Do the singlet and triplet cross? 6 electrons in 6 orbitals of diazomethane with its C–H4 and C–H5 bonds stretched to 2.00 Å, and a second shape

Diazomethane (CH₂N₂, SMILES C=[N+]=[N-], with its heavy atoms numbered from the left), with its C–H4 and C–H5 bonds stretched from 1.07 to 2.00 Å. Bond lengths in Å: C–N2 1.25; N2–N3 1.13. We keep 6 electrons in 6 delocalized RHF/cc-pVDZ orbitals, named by their main parts, and freeze the other 16. Filled in the mean field: 1 = σ(H4–C–H5), 2 = π(C–N2), 3 = σ′(H4–C–H5). Empty: 4 = σ*(C–H4) + σ*(C–H5), 5 = σ*(C–H4) − σ*(C–H5), 6 = π*(C–N2–N3).
H = Σ h_pq E_pq + ½ Σ (pq|rs) (E_pq E_rs − δ_qr E_ps), where E_pq = a†_p↑ a_q↑ + a†_p↓ a_q↓. It is defined by these rounded integrals, in millihartree, with h_pq = h_qp and (pq|rs) = (qp|rs) = (rs|pq). Any others are small, and are set to zero.
h11 = −2422, h22 = −2304, h33 = −1903, h44 = −1803, h55 = −2017, h66 = −1700, h14 = −363, h26 = −227, h35 = −347
(11|11) = 486, (11|22) = 378, (11|33) = 352, (11|44) = 380, (11|55) = 437, (11|66) = 332, (22|22) = 512, (22|33) = 286, (22|44) = 283, (22|55) = 401, (22|66) = 469, (33|33) = 338, (33|44) = 353, (33|55) = 358, (33|66) = 258, (44|44) = 397, (44|55) = 371, (44|66) = 253, (55|55) = 473, (55|66) = 354, (66|66) = 503
(12|12) = 34, (13|13) = 85, (14|14) = 99, (15|15) = 54, (16|16) = 30, (23|23) = 6, (24|24) = 11, (25|25) = 13, (26|26) = 126, (34|34) = 112, (35|35) = 94, (36|36) = 4, (45|45) = 99, (46|46) = 12, (56|56) = 10
(11|14) = 110, (11|26) = 94, (11|35) = 79, (22|14) = 97, (22|26) = −7, (22|35) = 104, (33|14) = 5, (33|26) = 41, (33|35) = 5, (44|14) = 9, (44|26) = 55, (44|35) = −16, (55|14) = 78, (55|26) = 68, (55|35) = 85, (66|14) = 82, (66|26) = −58, (66|35) = 88
(12|16) = 31, (12|24) = 18, (12|46) = 19, (13|15) = 17, (13|34) = −68, (13|45) = 84, (14|26) = 40, (14|35) = 82, (15|34) = 39, (15|45) = 3, (16|24) = 17, (16|46) = 19, (23|25) = 8, (23|36) = 4, (23|56) = 6, (24|46) = 11, (25|36) = 6, (25|56) = 9, (26|35) = 26, (34|45) = −87, (36|56) = 5

H′ is for the same electrons at another shape. Diazomethane (CH₂N₂, SMILES C=[N+]=[N-], with its heavy atoms numbered from the left), with its C–H4 and C–H5 bonds stretched from 1.07 to 2.40 Å. It lies in the yz plane. Bond lengths in Å: C–N2 1.25; N2–N3 1.13. We keep 6 electrons in 6 localized RHF/cc-pVDZ orbitals, and freeze the other 16. Filled in the mean field: 1 = sp(C), 2 = πx(C–N2), 3 = σ(H4–C–H5). Empty: 4 = σ*(H4–C–H5), 5 = py(C), 6 = πx*(C–N2–N3).
H′ has the same form, plus the constant −371 for the change in the energy of the nuclei and frozen electrons:
h11 = −2360, h22 = −2241, h33 = −1621, h44 = −1583, h55 = −2027, h66 = −1672, h14 = 312, h26 = −202, h35 = 306
(11|11) = 524, (11|22) = 390, (11|33) = 290, (11|44) = 306, (11|55) = 464, (11|66) = 354, (22|22) = 517, (22|33) = 232, (22|44) = 229, (22|55) = 421, (22|66) = 477, (33|33) = 308, (33|44) = 332, (33|55) = 293, (33|66) = 216, (44|44) = 375, (44|55) = 302, (44|66) = 212, (55|55) = 501, (55|66) = 381, (66|66) = 502
(12|12) = 37, (13|13) = 52, (14|14) = 70, (15|15) = 67, (16|16) = 37, (23|23) = 3, (24|24) = 6, (25|25) = 14, (26|26) = 130, (34|34) = 157, (35|35) = 67, (36|36) = 2, (45|45) = 66, (46|46) = 7, (56|56) = 12
(11|14) = −116, (11|26) = 100, (11|35) = −89, (22|14) = −86, (22|26) = −18, (22|35) = −91, (33|14) = 15, (33|26) = 29, (33|35) = 19, (44|14) = 20, (44|26) = 36, (44|35) = 37, (55|14) = −90, (55|26) = 66, (55|35) = −95, (66|14) = −77, (66|26) = −55, (66|35) = −79
(12|16) = 36, (12|24) = −14, (12|46) = −15, (13|15) = −28, (13|34) = 68, (13|45) = 53, (14|26) = −34, (14|35) = 59, (15|34) = 18, (15|45) = −19, (16|24) = −14, (16|46) = −16, (23|25) = −6, (23|36) = 2, (23|56) = −5, (24|46) = 6, (25|36) = −5, (25|56) = 10, (26|35) = −22, (34|45) = 89, (36|56) = −4

Do the lowest singlet and triplet levels change places between the two shapes? Prove the answer. Only the symmetries named below are compared. The answer is for these Hamiltonians, not the real molecule. The exact low levels and their states were computed first, by diagonalization. No proof relies on them, but they were used to pose the problem, and help to choose the symmetry, where to start and which bounds to try or keep. A ket such as |2u2d00⟩ is the normalized, spin-adapted configuration with those occupations n1, n2, …, where u and d are single electrons that raise and lower the running spin by ½ (Condon–Shortley phases, creators in orbital order). Numbers are shown rounded, so 0.00 need not be exactly zero, and bounds are rounded outwards. Any number whose inputs aren't all shown comes from unrounded values, and a list of the lowest or largest may stop within a tie.

Setting up
¹E₁ ≤ ¹E₂ ≤ … are the levels of H on the 175 singlet configurations of 6 electrons.
Measure energies from ⟨222000|H|222000⟩ = 2h11 + 2h22 + 2h33 + (11|11) + (22|22) + (33|33) + 4(11|22) + 4(11|33) + 4(22|33) − 2(12|12) − 2(13|13) − 2(23|23) = −2·2422 − 2·2304 − 2·1903 + 486 + 512 + 338 + 4·378 + 4·352 + 4·286 − 2·34 − 2·85 − 2·6 = −8108. The mean field of |222000⟩, F_pq = h_pq + Σ_r n_r [(pq|rr) − ½(pr|rq)], has F11 = −595, F22 = −504, F33 = −380, F44 = 7, F55 = 214 and F66 = 258, with the rest at most 1 in size.
The lowest diagonal energies:
  |222000⟩ at 0
  ⟨2u2d00|H|2u2d00⟩ = F44 − F22 − (22|44) + 2(24|24) = 7 + 504 − 283 + 2·11 = 250
  |22ud00⟩ at 258, |220200⟩ at 321, |2u20d0⟩ at 343
Every term of H conserves the parity of n2 + n6 and of n3 + n5. ³E₁ ≤ ³E₂ ≤ … are the levels of H on the 48 triplet configurations of 6 electrons with n2 + n6 even and n3 + n5 odd.
The lowest diagonal energies:
  ⟨22uu00|H|22uu00⟩ = F44 − F33 − (33|44) = 7 + 380 − 353 = 34
  |u220u0⟩ at 372, |220uu0⟩ at 375, |u2u200⟩ at 398, |2udu0u⟩ at 445.5
¹E′₁ ≤ ¹E′₂ ≤ … are the levels of H′ on the 175 singlet configurations of 6 electrons. In the working for a level of H′, every H and integral refers to H′. The mean field of |222000⟩ in H′ has F11 = −565, F22 = −520, F33 = −324, F44 = −82, F55 = 181 and F66 = 253, with the rest at most 1 in size.
The lowest diagonal energies:
  |222000⟩ at 106
  ⟨220200|H′|220200⟩ = 106 + 2F44 − 2F33 + (33|33) + (44|44) − 4(33|44) + 2(34|34) = 106 − 2·82 + 2·324 + 308 + 375 − 4·332 + 2·157 = 259 (σ² → σ*²)
  |2u2d00⟩ at 327, |22ud00⟩ at 330, |2u20d0⟩ at 414
³E′₁ ≤ ³E′₂ ≤ … are the levels of H′ on the 189 triplet configurations of 6 electrons.
The lowest diagonal energies:
  ⟨22uu00|H′|22uu00⟩ = 106 + F44 − F33 − (33|44) = 106 − 82 + 324 − 332 = 16 (σ → σ*)
  |u22u00⟩ at 283, |2u2u00⟩ at 315, |22u0u0⟩ at 318, |2uduu0⟩ at 367

Second-order estimates
A configuration with coupling r that lies Δ higher should lower a state by the gain √(Δ²/4 + r²) − Δ/2 ≈ r²/Δ. Summed gains steer the work but prove nothing:
  ¹E₁ from |222000⟩: 0 − 35 for |220200⟩ (r = 112, Δ = 321) − 19 for |u2dud0⟩ (r = −121, Δ = 754.5) − 62 for the rest = −116
  ³E₁ from |22uu00⟩: 34 − 20 for |u220u0⟩ (r = −84, Δ = 338) − 17 for |20uu02⟩ (r = 126, Δ = 908) − 43 for the rest = −46
  ¹E′₁ from |222000⟩: 106 − 98.1 for |220200⟩ (r = 157, Δ = 153) − 18.1 for |202002⟩ (r = 130, Δ = 917) − 46.3 for the rest = −56.5
  ³E′₁ from |22uu00⟩: 16 − 18 for |20uu02⟩ (r = 130, Δ = 913) − 14 for |220uu0⟩ (r = 72, Δ = 355) − 40 for the rest = −56

So try to prove ³E₁ − ¹E₁ > 0, which takes a lower bound on ³E₁ and an upper bound on ¹E₁.

A trial state for ¹E₁
Let ψ be the normalized lowest state in a trial space of selected configurations, with the mean μ (an upper bound), the residual r = (H − μ)ψ and the variance σ² = |r|². Select |222000⟩. Then μ = 0.0 and σ² = 78400. Each addition cancels its share of σ², but brings new residuals.
Candidates to add:
  |220200⟩: r = 112, Δ = 321, gain 35, share 16%
  |220020⟩: r = 94, Δ = 755, gain 12, share 11%
  |202002⟩ (π² → π*²): r = 126, Δ = 915, gain 17, share 20%
  |u2udd0⟩: r = −74.5, Δ = 745.5, gain 7.4, share 7%
  |u2dud0⟩: r = −121, Δ = 754.5, gain 19, share 19%
  |ud2u0d⟩: r = −57, Δ = 710, gain 4.5, share 4%
  |022200⟩: r = 99, Δ = 765, gain 13, share 12.5%
This step's goal is to bring the upper bound on ¹E₁ below −91.7. Steps of fewer configurations were tried first, but the best of each size falls short of that. Add all but |u2udd0⟩ and |ud2u0d⟩, the best five of these for μ. Then μ = −93.17 and σ² = 22000.

A lower bound on ³E₁
The bootstrap bounds an operator from below by writing it, at fixed electron number and spin, as a constant plus spin-summed squares |O|² = O†O of combinations of aa, a†a† or a†a (the P, Q and G conditions). Its certificates are checked exactly but not printed. The bootstrap of H itself gives ³E₁ ≥ −65. In |22uu00⟩ the squares add up to 99, with 60 from densities, 5 from spin densities, 17 from hole pairs and the rest from electron pairs. That includes 27 from 84|E_35 + 0.9E_14 + 0.8E_26 + 0.4E_41 + 0.3E_53 + …|² and 25 from 105|E_34 − E_45 − 0.8E_13 + 0.4E_43 − 0.3E_31 + …|².

Hence ³E₁ − ¹E₁ ≥ −65 + 93.1 = 28.1, which is above 0. At the first shape the singlet is lower.

So try to prove ³E′₁ − ¹E′₁ > 0, which takes a lower bound on ³E′₁ and an upper bound on ¹E′₁.

A trial state for ¹E′₁
Select |222000⟩. Then μ = 106.0 and σ² = 73100.
Candidates to add:
  |220200⟩: r = 157, Δ = 153, gain 98, share 34%
  |220020⟩: r = 67, Δ = 781, gain 5.7, share 6%
  |202002⟩ (πx² → πx*²): r = 130, Δ = 917, gain 18, share 23%
  |u2udd0⟩: r = −71, Δ = 608.5, gain 8.2, share 7%
  |u2dud0⟩ (sp(C) σ → σ* py(C)): r = −77, Δ = 483.5, gain 12, share 8%
  |022200⟩: r = 70, Δ = 781, gain 6.2, share 7%
This step's goal is to bring the upper bound on ¹E′₁ below −56.4. Steps of up to six configurations were tried, but the best of each size falls short of that, so settle for a smaller one. Add all but |220020⟩ and |022200⟩, the best four of these for μ. Then μ = −34.7 and σ² = 24200.
Candidates to add:
  |22u0d0⟩: r = −0.51·126 + 0.19·136 + 0.12·22 − 0.82·1.4 = −37, Δ = 487, gain 2.8, share 6%
  |200202⟩ (πx² σ² → σ*² πx*²): r = −0.51·130 − 0.10·157 = −82, Δ = 1203, gain 5.6, share 28%
  |u22d00⟩: r = 0.51·96.2 − 0.188·171 − 0.12·9.8 = 15.7, Δ = 458, gain 0.54, share 1%
  |ud2u0d⟩: r = 0.82·48 − 0.12·19 − 0.19·6 − 0.10·4 = 36, Δ = 798, gain 1.6, share 5%
  |u0dud2⟩: r = 0.188·130 + 0.101·77 = 32.2, Δ = 1531, gain 0.68, share 4%
  |022200⟩: r = 0.82·70 − 0.51·52 − 0.12·102 + 0.19·47 = 28, Δ = 922, gain 0.85, share 3%
  |022020⟩ (sp(C)² → py(C)²): r = 0.825·67 + 0.188·88 + 0.12·31 = 75.5, Δ = 936, gain 6.05, share 24%
  |020220⟩ (sp(C)² σ² → σ*² py(C)²): r = −0.51·67 − 0.19·77 − 0.12·71 = −57, Δ = 1099, gain 2.95, share 13%
This step's goal is to bring the upper bound on ¹E′₁ below −58. Steps of up to six configurations were tried, but the best of each size falls short of that. Add all but |u0dud2⟩ and |022200⟩, the best six of these for μ. Then μ = −57.68 and σ² = 5470. Choosing by gain gives μ = −56.7, σ² = 5800. Choosing by share gives μ = −57.1, σ² = 5140.
The largest |r| are 36 on |u0dud2⟩, 26 on |022002⟩ and 25 on |u0udd2⟩. Totals above each cut:
  above 30: one configuration, gain 0.83, share 24%
  above 20: three configurations, gain 1.7, share 47%
  above 10: 12 configurations, gain 3.3, share 86%
  above 5: 24 configurations, gain 3.8, share 97%
This step's goal is to bring the upper bound on ¹E′₁ below −59.7. Of the cuts on |r| that were tried (30, 20 and 10), take the highest that meets the goal. Add all above 10, which takes the trial space from 11 to 23 configurations. Then μ = −61.1 and σ² = 860.

A lower bound on ³E′₁
The bootstrap of H′ itself gives ³E′₁ ≥ −60. In |22uu00⟩ the squares add up to 76, with 38 from densities, 13 from spin densities, 9 from hole pairs and the rest from electron pairs. That includes 20 from 63|E_26 − 0.9E_35 − 0.8E_14 − 0.6(n4 − 1) − 0.4E_41 + …|² and 13 from 105|E_34 + 0.7E_45 + 0.6E_43 + 0.6E_13 + 0.3E_54 + …|².

Hence ³E′₁ − ¹E′₁ ≥ −60 + 61.1 = 1.1, which is above 0. At the second shape the singlet is lower. So their order is the same at both shapes, which proves nothing in between.